Young-diagram inequalities for the SU(4) distorted diamond chain

For each n ∈ ℤ, the sites aₙ, bₙ and cₙ have four states (colours), P swaps two sites, and

H = Σₙ [−2 [P(aₙ, bₙ) + P(cₙ, aₙ₊₁)] + 2 P(bₙ, cₙ) + P(aₙ, cₙ) + P(bₙ, aₙ₊₁)].

Bound the ground-state energy per cell, e, in exact rationals.

Bounds and percentage ranges are rounded outwards (lower ends down, upper ends up). The gap and percentages come from the printed bounds.

Averaged over n, let x = ⟨P(aₙ, bₙ) + P(cₙ, aₙ₊₁)⟩/2, y = ⟨P(bₙ, cₙ)⟩ and z = ⟨P(aₙ, cₙ) + P(bₙ, aₙ₊₁)⟩/2, so that e = −4x + 2y + 2z. A block here is two groups of sites, with one coupling inside each and one between them. The sum P(A) of all swaps in a group equals Σ(column − row) over the boxes of its Young diagram, which has at most four rows and is written by row lengths. The swaps across are P(A; B) = P(A ∪ B) − P(A) − P(B), and α⊗β → γ gives the diagrams of A, B and A ∪ B. A block's lowest level, averaged over its images under the lattice's symmetries, is a linear inequality on the means, and a linear program combines these.

Single bonds give x ≤ 1, y ≥ −1 and z ≥ −1, so e ≥ −4 − 2 − 2 = −8.

Blocks of three sites:
- 2P(a₁, b₁; c₁) − P(a₁, b₁) is least for [11]⊗[1] → [111], at 2(−3 + 1) − (−1) = −3, tied with [2]⊗[1] → [21], so −x + 2y + 2z ≥ −3 (the last optimum had −5).
Then e = −3x + (−x + 2y + 2z) ≥ −3 − 3 = −6. An optimal point is x = 1, y = −1, z = 0. Such blocks of four, five or six gain nothing in x, y and z alone.

All two-group blocks of up to six among seven consecutive sites (ordered a₁, b₁, c₁, a₂, …), with 12 unknowns, stay at −6.

From above, take products of antisymmetrized blocks. A swap is −1 inside one, and between blocks its mean is the chance of equal colours. Periods of 1, 2, 3 and 4 cells were searched.
- Single sites, repeated every two cells: give colour 1 to a₁, b₁, c₂ and colour 2 to c₁, a₂, b₂. Then x = 1, y = 0 and z = 0, so e ≤ −4.
- Pairs: nothing lower was found.
- Up to four sites: nothing lower was found.

Numerically, weighted clusters of 8 sites certify e ≥ −5.627 (2 s for the best cluster tried), and a matrix-product state of bond dimension 32 certifies e ≤ −5.511 (9 s). The gap between the rational bounds −6 and −4 is 2.00, about 36% of |e| ≈ 5.511. By the numerical bounds, the rational lower bound's own error is 18 to 25% of that gap.

The matrix-product state has x = 0.946, y = −0.545 and z = −0.318 (uncertified). Its excess over −6 is the sum of each inequality's slack times its multiplier:

inequality | slack | multiplier | product
x ≤ 1 | 0.054 | 3 | 0.162
−x + 2y + 2z ≥ −3 | 0.328 | 1 | 0.328

These products, from the rounded means, add up to 0.490.

With coupling J on the z bonds, e = −4x + 2y + 2Jz. The inequalities above give:

J | optimal x, y, z | e ≥
0 to 1 | 1, −1, 0 | −6
1 to 8 | 1, 0, −1 | −4 − 2J